Raising a 2-RDM bound without knowing the answer: 8 electrons in 6 orbitals of the molecule CONC(N)S

The molecule C₂H₈N₂OS (SMILES CONC(N)S, with its heavy atoms numbered from the left). Bond lengths in Å: C4–N5 1.42; C4–S 1.89. We keep 8 electrons in 6 localized RHF/6-31G orbitals, and freeze the other 50. Filled in the mean field: 1 = σ(C4–N5), 2 = σ(C4–S), 3 = sp(S), 4 = p(S). Empty: 5 = σ*(C4–S), 6 = σ*(C4–N5).

H = Σ h_pq E_pq + ½ Σ (pq|rs)(E_pq E_rs − δ_qr E_ps), where E_pq = a_p†a_q + b_p†b_q, and a and b annihilate up and down electrons. Our bounds are for this finite model, defined by these rounded integrals, with h_pq = h_qp, (pq|rs) = (qp|rs) = (rs|pq) and all others zero. Repulsion integrals under 8 were replaced by their mean field. All energies are in millihartree.
h11 = −3231, h22 = −3410, h33 = −3186, h44 = −2834, h55 = −2711, h66 = −2188, h12 = −125, h13 = 3, h14 = 9, h15 = −90, h16 = −179, h23 = −240, h24 = 4, h25 = 41, h26 = −51, h35 = 157, h36 = 12, h46 = 15, h56 = −94
(11|11) = 752, (11|22) = 366, (11|33) = 211, (11|44) = 218, (11|55) = 391, (11|66) = 676, (22|22) = 571, (22|33) = 367, (22|44) = 380, (22|55) = 503, (22|66) = 383, (33|33) = 573, (33|44) = 451, (33|55) = 356, (33|66) = 212, (44|44) = 462, (44|55) = 351, (44|66) = 222, (55|55) = 493, (55|66) = 413, (66|66) = 663
(12|12) = 13, (15|15) = 17, (16|16) = 168, (23|23) = 27, (24|24) = 24, (25|25) = 131, (26|26) = 17, (34|34) = 80, (35|35) = 40, (45|45) = 16, (56|56) = 25
(11|12) = 13, (11|13) = −10, (11|15) = −11, (11|16) = −41, (11|23) = 13, (11|25) = 111, (11|26) = 32, (11|35) = −35, (11|46) = −8, (11|56) = 12, (22|12) = 19, (22|15) = 25, (22|16) = 75, (22|23) = 38, (22|25) = 37, (22|35) = −54, (22|56) = 9, (33|15) = 17, (33|16) = 18, (33|25) = −93, (33|35) = 16, (33|36) = −12, (33|56) = 11, (44|15) = 16, (44|16) = 23, (44|23) = 18, (44|25) = −74, (44|35) = −10, (44|56) = 9, (55|12) = 15, (55|15) = 16, (55|16) = 82, (55|23) = 18, (55|25) = 63, (55|35) = −37, (66|12) = 10, (66|13) = −8, (66|15) = −11, (66|16) = −16, (66|23) = 11, (66|25) = 124, (66|26) = 22, (66|35) = −37
(12|15) = 12, (12|16) = 13, (12|25) = 12, (12|26) = 12, (12|56) = 14, (15|16) = 10, (15|26) = 11, (15|56) = 16, (16|25) = 43, (16|35) = −10, (16|56) = −12, (23|25) = −11, (23|35) = −30, (24|34) = 21, (24|45) = −18, (25|35) = −12, (26|56) = 18, (34|45) = −14

We want a good lower bound on the energy E of the lowest singlet, and will compare with a trial state only at the end. The variational 2-RDM (two-electron reduced density matrix) lower bound, or bootstrap, is a semidefinite program. Its unknowns are the one- and two-body moments (expectation values), and it minimizes ⟨H⟩ under conditions that the true state meets. The moments that it finds, the minimizer, need not be those of any state. They can be taken real, and averaged over spin rotations. We start with the sum rules ⟨N⟩ = 8, ⟨E_pq N⟩ = 8⟨E_pq⟩ and ⟨S²⟩ = 0, and with ⟨O†O⟩ ≥ 0 for every O that removes two electrons (the P condition), adds two (Q) or moves one (G). At each step we try further conditions, going on to larger ones, up to a limit, if none gains much. We shortlist them by their results, and from that list keep the cheapest that gains at least half as much as the best.

For orbital 1, say, α1 = a1†a1, β1 = b1†b1, α1′ = 1 − α1, n1 = E11, m1 = 2 − n1, S1 is its spin, and s1 projects on single occupation. Numbers are computed in floating point unless they are called proved. Proved bounds are rounded outwards. Unproved energies and gains can be off by 1 in their last digit, as we round them so that they add up. Working uses the printed numbers, an expectation value given without working uses the unrounded moments, and a 0 may be a small number rounded.

Step 1. P, Q and G give −15313.743. We show a few of the moments, rounded, in units of 10⁻⁴.
moment | meaning | minimizer
n5 | electrons in σ*(C4–S) | 303
m2 | holes in σ(C4–S) | 267
m1 | holes in σ(C4–N5) | 149
m2n5 | holes in σ(C4–S) times electrons in σ*(C4–S) | 526
m1n6 | holes in σ(C4–N5) times electrons in σ*(C4–N5) | 285
m1n5 | holes in σ(C4–N5) times electrons in σ*(C4–S) | 59
S2·S3 | spin correlation of σ(C4–S) and sp(S) | −10
S1·S6 | spin correlation of σ(C4–N5) and σ*(C4–N5) | −7
S1·S2 | spin correlation of σ(C4–N5) and σ(C4–S) | −7
E52² | a pair from σ(C4–S) to σ*(C4–S) | −2181
E61² | a pair from σ(C4–N5) to σ*(C4–N5) | −1626
E61E52 | electrons from σ(C4–N5) to σ*(C4–N5) and from σ(C4–S) to σ*(C4–S) | −650

Erdahl's T2 condition is ⟨O†O + OO†⟩ ≥ 0 for any sum O of products of a creator followed by two annihilators. The three-body terms cancel. The negative eigenvalues of the whole T2 matrix, over spin orbitals, add up to −679 in those units, with most weight on products of the orbitals 5†16 (6%), 2†16 (6%), 1†25 (6%) and 6†16 (5%).

To find the numbered tests, we scan thousands of simple inequalities at the minimizer, and pick a few that it breaks, favouring short ones with a large estimated gain.

(1) This tests the amplitude for moving two electrons from σ(C4–N5) and σ*(C4–S) to σ(C4–S) and σ*(C4–N5) with the T2 operators u = a5†a1a6, v = b2†a1b1 and w = b6†a1b5, writing (u,v) for ⟨u†v + vu†⟩.
(u,u) = ⟨α1α5′α6 + α1′α5α6′⟩ = ⟨α6 + α1′α5 − α1′α6 − α5α6⟩ = 74 + 13 − 74 − 12 = 1
(v,v) = ⟨α1β1β2′ + α1′β1′β2⟩ = ⟨β2′ + α1′β1′ − α1′β2′ − β1′β2′⟩ = 134 + 68 − 15 − 11 = 176
(w,w) = ⟨α1β5β6′ + α1′β5′β6⟩ = ⟨β5 − α1′β5 + α1′β6 − β5β6⟩ = 151 − 17 + 69 − 12 = 191
(u,v) = ⟨a6†b2†b1a5⟩ = −28
(u,w) = ⟨a6†b6†b5a5⟩ = 22
(v,w) = ⟨b1†b6†b5b2⟩ = 0
For O = 13u + 2v − w, (O,O) = 169(1) + 4(176) + 191 + 52(−28) − 26(22) − 4(0) = −964, which is impossible.

(2) The spin of σ(C4–S) can couple to σ*(C4–N5) only while that holds one electron, and S2·S6 is −¾ in a singlet and ¼ in a triplet. So S2·S6 ≤ ¼ s6.
⟨¼ s6 − S2·S6⟩ = ¼(9) − 6 = −3.75, which is impossible.

(3) The spin of σ*(C4–N5) can't pair fully with σ(C4–N5) and σ*(C4–S) at once. They have spin j ≤ 1, and its product with a spin ½ is at least −(j + 1)/2. So S6·(S1 + S5) ≥ −s6.
⟨s6 + S1·S6 + S5·S6⟩ = 9 + (−7) + (−6) = −4, which is impossible.

T2′ extends T2 by letting each of its two squares add its own single annihilators, on any of the same orbitals, to O. Braces limit O to some orbitals. Three sets in braces give the orbitals for each of O's three factors. Doublet or quartet limits O to that spin. We can ask that a few orbitals have a positive reduced density matrix, with only the electron numbers and spins that the other orbitals can complete. Its higher moments are new unknowns, shared with any other condition on those orbitals.
A condition's cost is its number of Lagrange multipliers: one for an equation or inequality, and r(r + 1)/2 for each spin block with r rows, which makes 2034 for P, Q and G. Its least eigenvalue is that of its matrix at the current minimizer, in the moments' units, with a row for each distinct product of operators. Its gain is the rise in the bound when we add it and solve again. A density matrix has a row for each allowed state. Higher moments are chosen to make the least eigenvalue as large as possible, even where kept conditions share them.
To search for good orbitals for a type of condition, we estimate the gains of many choices, solve with up to three of the most promising, and list the best. Other candidates may just take the orbitals of a numbered test. In all we solve with 19 conditions, and list 11.
condition | cost | least eigenvalue | gain
(1) alone | 1 | – | 0.293
density matrix of {2,6} | 15 | −2.0 | 0.020
density matrix of {1,5} | 15 | −2.2 | 0.030
(2) for every choice of orbitals | 30 | – | 0.025
T2 on {1,5} | 39 | −4.2 | 0.013
quartet T2 on {1,2,6} | 45 | −4.0 | 0.153
(3) for every choice of orbitals | 60 | – | 0.023
density matrix of {1,5,6} | 91 | −1.0 | 0.473
T2′ on {1,2}†{6}{1,2} | 115 | −6.2 | 0.163
T2 on {2,5,6}†{1}{1,5,6} | 141 | −8.5 | 0.410
T2 on {1,2,5}†{6}{1,2,6} | 141 | −7.8 | 0.452
We keep (1) alone, and the bound rises to −15313.450.

Step 2. The unit is now 10⁻⁵. From here on we mostly pick moments that have changed a lot, or that a test below depends on.
moment | meaning | last minimizer | minimizer
n6 | electrons in σ*(C4–N5) | 1481 | 1444
m2n6 | holes in σ(C4–S) times electrons in σ*(C4–N5) | 513 | 348
S1·S5 | spin correlation of σ(C4–N5) and σ*(C4–S) | 64 | 23
S2·S6 | spin correlation of σ(C4–S) and σ*(C4–N5) | 60 | 26
E21 | an electron from σ(C4–N5) to σ(C4–S) | 73 | 210

T1 is like T2, but for products of three annihilators. The negative eigenvalues of T1 add up to −746, led by 156 (20%), 256 (15%), 126 (14%) and 166 (10%). Those of T2 add up to −4825, led by 2†16 (7%), 5†16 (6%), 1†25 (6%) and 1†16 (5%).

(4) This tests the amplitude for moving a pair from σ(C4–N5) to σ(C4–S) with the T2 operators u = b2†a1a6, v = b6†a1a6 and w = b1†a2a6.
(u,u) = ⟨α1β2′α6 + α1′β2α6′⟩ = ⟨α1′ − α1′β2′ − α1′α6 + β2′α6⟩ = 738 − 104 − 714 + 96 = 16
(v,v) = ⟨α1α6β6′ + α1′α6′β6⟩ = ⟨α6 − α1′α6 + α1′β6 − α6β6⟩ = 722 − 714 + 658 − 658 = 8
(w,w) = ⟨β1′α2α6 + β1α2′α6′⟩ = ⟨α2′ − β1′α2′ + β1′α6 − α2′α6⟩ = 1340 − 104 + 658 − 78 = 1816
(u,v) = ⟨b6†b2α1′ − b6†b2α6⟩ = 22 − 5 = 17
(u,w) = ⟨−a2†b2†b1a1⟩ = −216
(v,w) = ⟨−a2†b6†b1a1⟩ = 41
For O = 7u − 5v + w, (O,O) = 49(16) + 25(8) + 1816 − 70(17) + 14(−216) − 10(41) = −1824, which is impossible.

(5) This tests the amplitude for moving a pair from σ(C4–N5) to σ(C4–S) with the T1 operators u = a1b1a6 and v = a2b2a6.
(u,u) = ⟨α1β1α6 + α1′β1′α6′⟩ = ⟨α6 + α1′β1′ − α1′α6 − β1′α6⟩ = 722 + 666 − 714 − 658 = 16
(v,v) = ⟨α2β2α6 + α2′β2′α6′⟩ = ⟨α6 + α2′β2′ − α2′α6 − β2′α6⟩ = 722 + 1208 − 78 − 96 = 1756
(u,v) = ⟨a2†b2†b1a1⟩ = 216
For O = 8u − v, (O,O) = 64(16) + 1756 − 16(216) = −676, which is impossible.

We solve with 13 conditions, and list 8.
condition | cost | least eigenvalue | gain
(4) alone | 1 | – | 0.046
T2 on {4,6} | 39 | −0.82 | 0.000
quartet T2 on {1,2,6} | 45 | −33 | 0.058
density matrix of {1,2,6} | 91 | −4.4 | 0.164
density matrix of {1,5,6} | 91 | −4.7 | 0.189
(4) for every choice of orbitals | 120 | – | 0.046
density matrices of {1,2,6} and {1,5,6} | 182 | −4.8 | 0.270
quartet T1 | 210 | 0.03 | 0.000
We keep the density matrix of {1,5,6}, and the bound rises to −15313.261.

Step 3.
moment | meaning | last minimizer | minimizer
n5 | electrons in σ*(C4–S) | 3071 | 3014
S1·S3 | spin correlation of σ(C4–N5) and sp(S) | −4 | 9
S1·S5 | spin correlation of σ(C4–N5) and σ*(C4–S) | 23 | 5
S5·S6 | spin correlation of σ*(C4–S) and σ*(C4–N5) | −37 | −24
E61² | a pair from σ(C4–N5) to σ*(C4–N5) | −15952 | −16014

The negative eigenvalues of T1 add up to −725, led by 156 (19%), 256 (17%), 126 (17%) and 166 (7%). Those of T2 add up to −4513, led by 5†16 (6%), 2†16 (6%), 1†25 (5%) and 6†16 (5%).

(6) This tests the amplitude for moving two electrons from σ(C4–N5) and σ*(C4–S) to σ(C4–S) and σ*(C4–N5) with the T1 operators u = a1a5b6, v = a1b5a6, w = a2a6b6 and x = b1a5a6.
(u,u) = ⟨α1α5β6 + α1′α5′β6′⟩ = ⟨α1′ − α1′α5 − α1′β6 + α5β6⟩ = 740 − 104 − 667 + 104 = 73
(v,v) = ⟨α1β5α6 + α1′β5′α6′⟩ = ⟨α1′ − α1′β5 − α1′α6 + β5α6⟩ = 740 − 107 − 723 + 104 = 14
(w,w) = ⟨α2α6β6 + α2′α6′β6′⟩ = ⟨α2′ − α2′α6 − α2′β6 + α6β6⟩ = 1318 − 72 − 92 + 669 = 1823
(x,x) = ⟨β1α5α6 + β1′α5′α6′⟩ = ⟨β1′ − β1′α5 − β1′α6 + α5α6⟩ = 740 − 107 − 667 + 88 = 54
(u,v) = ⟨−a5†b6†b5a6⟩ = −16
(u,w) = ⟨a2†a6†a5a1⟩ = −427
(u,x) = ⟨−a1†b6†b1a6⟩ = −56
(v,w) = ⟨−a2†b6†b5a1⟩ = 195
(v,x) = ⟨−a1†b5†b1a5⟩ = 3
(w,x) = ⟨a2†b6†b1a5⟩ = 232
For O = 6u − 5v + 2w − x, (O,O) = 36(73) + 25(14) + 4(1823) + 54 − 60(−16) + 24(−427) − 12(−56) − 20(195) + 10(3) − 4(232) = −3090, which is impossible.

(7) This tests the amplitude for moving two electrons from σ(C4–N5) and σ*(C4–S) to σ(C4–S) and σ*(C4–N5) with the T2 operators u = b5†a1a5, v = b6†a1a6 and w = b5†a2a6.
(u,u) = ⟨α1α5β5′ + α1′α5′β5⟩ = ⟨α5 − α1′α5 + α1′β5 − α5β5⟩ = 1507 − 104 + 107 − 1430 = 80
(v,v) = ⟨α1α6β6′ + α1′α6′β6⟩ = ⟨α6 − α1′α6 + α1′β6 − α6β6⟩ = 734 − 723 + 667 − 669 = 9
(w,w) = ⟨α2β5′α6 + α2′β5α6′⟩ = ⟨α6 + α2′β5 − α2′α6 − β5α6⟩ = 734 + 1265 − 72 − 104 = 1823
(u,v) = ⟨−a5†b6†b5a6⟩ = −16
(u,w) = ⟨a2†a6†a5a1⟩ = −427
(v,w) = ⟨−a2†b6†b5a1⟩ = 195
For O = 3u − 3v + w, (O,O) = 9(80) + 9(9) + 1823 − 18(−16) + 6(−427) − 6(195) = −820, which is impossible.

We solve with 17 conditions, and list 9.
condition | cost | least eigenvalue | gain
(7) with any coefficients | 6 | −43 | 0.105
T1 on {6}{1,2}{5,6} | 24 | −50 | 0.142
quartet T2 on {1,2,6} | 45 | −15 | 0.013
quartet T1 on {1,2,3,4,5} | 55 | 29 | 0.000
density matrix of {1,2,6} | 91 | −2.7 | 0.081
T2 on {5,6}†{1,2}{5,6} | 172 | −47 | 0.160
density matrices of {1,2,6} and {1,5,6} | 182 | −2.7 | 0.081
density matrices of {1,2,3}, {1,2,5} and {1,2,6} | 273 | −2.8 | 0.190
T2 on {1,2,6} | 423 | −19 | 0.039
We keep (7) with any coefficients, and the bound rises to −15313.156.

Step 4. The unit is now 10⁻⁴.
moment | meaning | last minimizer | minimizer
m1n5 | holes in σ(C4–N5) times electrons in σ*(C4–S) | 42 | 32
n5n6 | electrons in σ*(C4–S) times electrons in σ*(C4–N5) | 38 | 28
S5·S6 | spin correlation of σ*(C4–S) and σ*(C4–N5) | −2 | −6
E12E65 | electrons from σ(C4–S) to σ(C4–N5) and from σ*(C4–S) to σ*(C4–N5) | −8 | −5
E51E61 | electrons from σ(C4–N5) to σ*(C4–S) and from σ(C4–N5) to σ*(C4–N5) | −101 | −135

The negative eigenvalues of T1 add up to −40, led by 256 (22%), 156 (16%), 126 (16%) and 116 (8%). Those of T2 add up to −278, led by 1†25 (6%), 2†16 (6%), 2†25 (6%) and 2†26 (5%).

(8) This tests the amplitude for moving two electrons from σ(C4–N5) and σ*(C4–S) to σ(C4–S) and σ*(C4–N5) with the T2 operators u = b1†a1a6, v = b1†a2a5, w = b1†a1a5 and x = b2†a1a5.
(u,u) = ⟨α1β1′α6 + α1′β1α6′⟩ = ⟨α1′ − α1′β1′ − α1′α6 + β1′α6⟩ = 2
(v,v) = ⟨β1′α2α5 + β1α2′α5′⟩ = ⟨α2′ − β1′α2′ + β1′α5 − α2′α5⟩ = 1
(w,w) = ⟨α1β1′α5 + α1′β1α5′⟩ = ⟨α1′ − α1′β1′ − α1′α5 + β1′α5⟩ = 9
(x,x) = ⟨α1β2′α5 + α1′β2α5′⟩ = ⟨α1′ − α1′β2′ − α1′α5 + β2′α5⟩ = 185
(u,v) = ⟨a1†a6†a5a2⟩ = 0
(u,w) = ⟨−a6†a5α1′ + a6†a5β1′⟩ = 0
(u,x) = ⟨−a6†b2†b1a5⟩ = 19
(v,w) = ⟨−a2†a1 + a2†a1β1′ + a2†a1α5⟩ = −1
(v,x) = ⟨−a2†b2†b1a1⟩ = −15
(w,x) = ⟨b2†b1α1′ − b2†b1α5⟩ = −6
For O = 6u − 6v − 2w − x, (O,O) = 36(2) + 36(1) + 4(9) + 185 − 72(0) − 24(0) − 12(19) + 24(−1) + 12(−15) + 4(−6) = −127, which is impossible.

(9) This tests the amplitude for moving two electrons from σ(C4–S) and σ*(C4–S) to σ(C4–N5) and σ*(C4–N5) with the T1 operators u = a2a5b6, v = b2a5a6, w = a1a6b6 and x = b1a5a6.
(u,u) = ⟨α2α5β6 + α2′α5′β6′⟩ = ⟨α2′ − α2′α5 − α2′β6 + α5β6⟩ = 132 − 131 − 8 + 9 = 2
(v,v) = ⟨β2α5α6 + β2′α5′α6′⟩ = ⟨β2′ − β2′α5 − β2′α6 + α5α6⟩ = 132 − 126 − 8 + 5 = 3
(w,w) = ⟨α1α6β6 + α1′α6′β6′⟩ = ⟨α1′ − α1′α6 − α1′β6 + α6β6⟩ = 74 − 71 − 66 + 65 = 2
(x,x) = ⟨β1α5α6 + β1′α5′α6′⟩ = ⟨β1′ − β1′α5 − β1′α6 + α5α6⟩ = 74 − 9 − 66 + 5 = 4
(u,v) = ⟨−a2†b6†b2a6⟩ = 3
(u,w) = ⟨a1†a6†a5a2⟩ = 0
(u,x) = ⟨−a2†b6†b1a6⟩ = 1
(v,w) = ⟨a1†b6†b2a5⟩ = −2
(v,x) = ⟨−b2†b1 + b2†b1α5 + b2†b1α6⟩ = −9 + 7 + 1 = −1
(w,x) = ⟨a1†b6†b1a5⟩ = 0
For O = 2u − 2v − w − x, (O,O) = 4(2) + 4(3) + 2 + 4 − 8(3) − 4(0) − 4(1) + 4(−2) + 4(−1) + 2(0) = −14, which is impossible.

We solve with 17 conditions, and list 10.
condition | cost | least eigenvalue | gain
(9) with any coefficients | 10 | −1.4 | 0.021
(8) with any coefficients | 10 | −1.8 | 0.049
density matrix of {1,2,6} | 91 | −0.27 | 0.084
quartet T1 | 210 | 0 | 0.000
T1 on {1,2,5,6} | 220 | −3.4 | 0.153
density matrices of {1,2,3}, {1,2,5} and {1,2,6} | 273 | −0.27 | 0.122
T2 on {1,2,6} | 423 | −1.8 | 0.039
density matrix of {1,2,5,6} | 507 | −0.38 | 0.288
T2 on {1,2,5}†{1,2,6}{1,5,6} | 1074 | −4.6 | 0.162
T2′ on {1,2,6}†{1,5}{1,2,5,6} | 1110 | −4.4 | 0.150
We keep T1 on {1,2,5,6}, and the bound rises to −15313.003.

Step 5.
moment | meaning | last minimizer | minimizer
m1m2 | holes in σ(C4–N5) times holes in σ(C4–S) | 25 | 19
m2n6 | holes in σ(C4–S) times electrons in σ*(C4–N5) | 25 | 20
S1·S2 | spin correlation of σ(C4–N5) and σ(C4–S) | −6 | −7
E65² | a pair from σ*(C4–S) to σ*(C4–N5) | 30 | 24
E61E53 | electrons from σ(C4–N5) to σ*(C4–N5) and from sp(S) to σ*(C4–S) | 225 | 239

The negative eigenvalues of T1 add up to −14, led by 256 (15%), 156 (15%), 255 (15%) and 126 (13%). Those of T2 add up to −161, led by 2†25 (4%), 6†16 (4%), 2†12 (4%) and 2†26 (4%).

We solve with 16 conditions, and list 9.
condition | cost | least eigenvalue | gain
quartet T1 | 210 | 0.01 | 0.000
T2 on {1,2,6} | 423 | −0.39 | 0.003
density matrix of {1,2,5,6} | 507 | −0.15 | 0.135
quartet T2 on {1,2,4,5,6}†{1,3,5,6}{2,3,5,6} | 1275 | −1.8 | 0.115
quartet T2 on {1,2,3,5,6} | 1275 | −2.1 | 0.129
T2 on {1,2,5,6}†{1,6}{1,2,5,6} | 1386 | −1.5 | 0.049
all of T1 | 2695 | −2.1 | 0.087
T2 on {1,2,3,5,6}†{1,2,6}{2,3,5,6} | 6085 | −2.7 | 0.135
T2 on {1,2,3,5,6} | 9150 | −3.3 | 0.150
The last addition has cut the gain of T2 on {1,2,6} from 0.039 to 0.003. We keep the density matrix of {1,2,5,6}, and the bound rises to −15312.868.

Step 6.
moment | meaning | last minimizer | minimizer
m1n5 | holes in σ(C4–N5) times electrons in σ*(C4–S) | 28 | 23
m4n6 | holes in p(S) times electrons in σ*(C4–N5) | 4 | 0
n5n6 | electrons in σ*(C4–S) times electrons in σ*(C4–N5) | 25 | 19
E51² | a pair from σ(C4–N5) to σ*(C4–S) | −139 | −143
E12E65 | electrons from σ(C4–S) to σ(C4–N5) and from σ*(C4–S) to σ*(C4–N5) | −6 | −8

The whole T1 matrix has hardly any negative part. The negative eigenvalues of T2 add up to −17, led by 6†16 (5%), 3†36 (5%), 3†13 (4%) and 1†16 (4%).

We solve with 8 conditions, and list 7.
condition | cost | least eigenvalue | gain
quartet T1 | 210 | 0 | 0.000
density matrix of {2,3,5,6} | 507 | −0.01 | 0.009
density matrices of {1,2,4,6} and {2,3,5,6} | 1014 | −0.01 | 0.012
all of T1 | 2695 | −0.20 | 0.007
T2 on {1,2,3,4,5,6}†{2,3,5}{1,2,3,6} | 8745 | −0.25 | 0.016
T2 on {1,2,3,5,6} | 9150 | −0.37 | 0.023
T2 on {1,2,3,5,6}†{1,4,5,6}{1,2,3,4,5,6} | 15365 | −0.37 | 0.020
We keep the density matrices of {1,2,4,6} and {2,3,5,6}, and the bound rises to −15312.856.

We stop here, as the conditions' gains have become small next to their total so far.

How much is still missing? The bound has risen by 0.887, while the sum of T2's negative eigenvalues, in units of 10⁻⁴, has gone from −679 to −10. But that sum can't see what T2 itself misses, so a small one doesn't mean a small gap. To know, we need an upper bound.
A configuration lists the number of electrons in each orbital. The upper bound comes from a trial state, here the lowest singlet eigenvector, at −15312.823. Its main configurations, with their weights rounded down, are 222200 97.8%, 202220 1.1%, 022202 0.62%, 112211 0.12%, 211220 0.12%, 220220 0.06%. So the gap was 0.920 and is now 0.033, with 96% of it closed.

These six additions cost 1839. Leaving out each addition in turn would lose 0.000, 0.000, 0.000, 0.000, 0.074 and 0.012. So T1 on {1,2,5,6}, for one, could now be dropped. For comparison, P, Q and G would leave 0.099 with all of T1 at a cost of 2695, or 0.003 with all of T2′ at a cost of 30201.

For the conditions that we kept, the Lagrange multipliers write H as a constant plus terms with nonnegative expectation values (a sum-of-squares certificate, too long to print). Rounding them and the trial state, checking in exact arithmetic and rounding the result outwards proves −15312.856 ≤ E ≤ −15312.823.
Evaluating the certificate in the trial state shows where the remaining gap is, rounded so as to add up: 0.001 in Q, 0.028 in G, 0.002 in the density matrix of {1,2,5,6} and 0.002 in the density matrices of {1,2,4,6} and {2,3,5,6}. The other conditions have under 0.001 each.